Ground-state conditions on ⟨Z⟩ for the spin-1/2 XY model in a field on a bond-depleted dice lattice, J = (0.4, 0.5, 1, 0.5), h = 1

Spins 1/2 with Pauli matrices X, Y, Z sit on an infinite dice lattice with 1/3 of its bonds removed. Its 2D cell has six sites (A, B1, B2, C1, C2, D), and B1(−1,0) is B1 shifted by (−1,0) cells. Each cell's eight bonds form four symmetry classes:
class 1, J₁ = 0.4: A–B1, A–B2 (making three-site paths)
class 2, J₂ = 0.5: A–C1, A–C2 (making three-site paths)
class 3, J₃ = 1: A–B1(−1,0), A–B2(1,0) (making three-site paths)
class 4, J₄ = 0.5: C1–D, C2–D(1,1) (making three-site paths)
H = Σ J (XᵢXⱼ + YᵢYⱼ) − h Σ Zᵢ counts each bond once, with h = 1. Bound m(B), the mean of ⟨Z⟩ over the B sites, from both sides, for every periodic state that has the least energy per site, e.

Bounds and ranges are rounded outwards (lower ends down, upper ends up), and a tiny safety margin can shift even round values. Widths and percentages come from the printed numbers.

Let t₁, t₂, t₃, t₄ be the means of ⟨XX + YY⟩ over each class and m(A), m(B), m(C), m(D) those of ⟨Z⟩ over each letter's sites. Then e = (2/15)t₁ + (1/6)t₂ + (1/3)t₃ + (1/6)t₄ − (1/6)m(A) − (1/3)m(B) − (1/3)m(C) − (1/6)m(D). Averaged over spin rotations about z, a bond has ⟨XX⟩ = ⟨YY⟩ = t/2. A ground state is stationary, ⟨[H, O]⟩ = 0 for any local O. It is also stable, ⟨P†[H, P]⟩ ≥ 0, as no local operator P can lower its energy (Bratteli–Kishimoto–Robinson). Both conditions are linear in the state, so they survive averaging over symmetries.

Call B1 site 0 and its neighbours A, A(1,0) sites 1 to 2. Then
  [H, X₀]/2i = −Y₀ − 0.4 Z₀Y₁ − Z₀Y₂
  [H, Y₀]/2i = X₀ + 0.4 Z₀X₁ + Z₀X₂
For P = aX₀ + ibY₀, stability reads a²(m(B) − 0.2 t₁ − 0.5 t₃) + 2ab(−1) + b²(m(B) − 0.2 t₁ − 0.5 t₃) ≥ 0 for all real a and b. In particular a = ±b gives 2m(B) − 0.4 t₁ − t₃ − 2 ≥ 0 and 2m(B) − 0.4 t₁ − t₃ + 2 ≥ 0.
Stationarity of Y₀X₁, with equivalent strings merged and B2 as site 3, C1 as site 4, C2 as site 5, B1(−1,0) as site 6 and B2(1,0) as site 7, is
  0.4 m(B) − 0.4 m(A) − 0.4 ⟨Y₀Z₁Y₃⟩ − 0.5 ⟨Y₀Z₁Y₄⟩ − 0.5 ⟨Y₀Z₁Y₅⟩ − ⟨Y₀Z₁Y₆⟩ − ⟨Y₀Z₁Y₇⟩ + ⟨Z₀X₁X₂⟩ = 0.

Any state bounds e from above. These repeat a unit along the given cell vectors, perhaps with commuting or disjoint gates on top, so that interval arithmetic can evaluate them on the infinite lattice.
optimized unit | repeated by | e ≤
six unentangled spins | (1,0) (0,1) | −1.1629
six spins with 8 commuting gates exp(−iθSᶻSᶻ), one a bond, in local axes | (1,0) (0,1) | −1.2159
one 12-site cluster | (2,0) (0,1) | −1.2226
one 12-site cluster joined by two 4-site gates | (1,1) (1,−1) | −1.2379

The matrix ⟨P†Q⟩ over any list of operators is positive semidefinite in every state. A ground state averaged over symmetries keeps its energy, so entries can be equated under translations and 2 point operations, and many vanish or coincide by spin symmetries and time reversal. Optimizing over the remaining entries, or moments, is a semidefinite program, whose dual certificate is verified in interval arithmetic. Lists are centred on A, B1, C1 and D, with 1 included, and reach is the sum of an operator's sites' distances from the centre, in bonds. This positivity uses X, Y, Z to reach 2 (33+36+27+15); H's own bond strings to reach 3 (24+24+16+8); other Pauli strings on bonds to reach 1 (42+14+14+14); products of spins two steps apart to reach 2 (171+90+63+27). Stability uses X, Y, Z to reach 1 (21+9+9+9); bond strings to reach 1 (54+18+18+18). The equations come from those short products O of two listed operators whose commutator needs no new moment. Each row minimizes and maximizes m(B), and also e where no trial energy is assumed.
row | constraints | moments | equations | m(B) | width, of the possible 2 | e | seconds for m(B)
1 | positivity, and e at most the unentangled state's | 1309 | 0 | 0.014 to 0.912 | 45% | ≥ −1.2637 | 4
2 | positivity, and e at most the best trial state's | 1309 | 0 | 0.324 to 0.775 | 23% | ≥ −1.2637 | 5
3 | positivity and stationarity, with no trial state | 1309 | 38 | −1.000 to 1.000 | 100% | −1.2623 to 1.2623 | 4
4 | row 3, and stability for P on one site | 1309 | 38 | 0.201 to 1.000 | 40% | −1.2623 to −0.9999 | 4
5 | row 3, and stability for sums of one-site operators | 1309 | 38 | 0.278 to 0.902 | 31% | −1.2623 to −1.0206 | 5
6 | row 5, with bond strings in those sums | 1309 | 38 | 0.463 to 0.763 | 15% | −1.2623 to −1.1231 | 8
7 | row 6 without stationarity | 1309 | 0 | 0.445 to 0.769 | 16% | −1.2634 to −1.1201 | 6
8 | row 6, and e at most the best trial state's | 1309 | 38 | 0.464 to 0.676 | 11% | ≥ −1.2623 | 7
9 | row 8 with longer lists | 3348 | 134 | 0.485 to 0.666 | 9.1% | ≥ −1.2570 | 85

Row 9 takes X, Y, Z to reach 3 (63+54+39+45); three-spin products to reach 2 (405+27+27+27) for positivity and X, Y, Z to reach 2 (33+36+27+15) for stability. The trial energy alone (row 2) leaves a window of 0.451, stability and stationarity alone (row 6) leave 0.3, and together (row 8) they leave 0.212. With no wavefunction at all, the conditions prove e ≤ −1.1231, which is weaker than even the unentangled state.

The rows' certificates aren't printed. Row 9 gives the best lower bound on e, and a trial state the best upper one. So −1.2570 ≤ e ≤ −1.2379, which is 0.0750 to 0.0941 below the unentangled state's −1.1629. Diagonalizing 12 sites with periods (2,0) (0,1) gives an uncertified −1.2665, which the lower bound rules out for the infinite lattice.
The result is 0.485 ≤ m(B) ≤ 0.666, from row 9. The unentangled state has 0.604, and the best trial state has 0.578. Row 8 also bounds other symmetry-averaged means:
mean | proved range
t₁ | −0.869 to −0.423
t₂ | −0.878 to −0.447
t₃ | −1.221 to −0.924
XX on A–D (2 steps apart) | −0.002 to 0.373
XX on A–A(1,0) (2 steps apart) | 0.144 to 0.487
XX on A–C1(1,0) (3 steps apart) | −0.369 to −0.034

At other fields, row 6 needs no trial state to give:
h | m(B) | e | width of e's range, relative to its lower end
0.25 | −0.300 to 0.619 | −0.9700 to −0.6235 | 36%
0.5 | 0.048 to 0.670 | −1.0296 to −0.7513 | 27%
0.75 | 0.296 to 0.718 | −1.1255 to −0.9293 | 17%
1.25 | 0.531 to 0.835 | −1.4298 to −1.3048 | 8.7%
1.5 | 0.578 to 0.926 | −1.6073 to −1.5087 | 6.1%
2 | 0.774 to 1.000 | −2.0162 to −1.9999 | 0.81%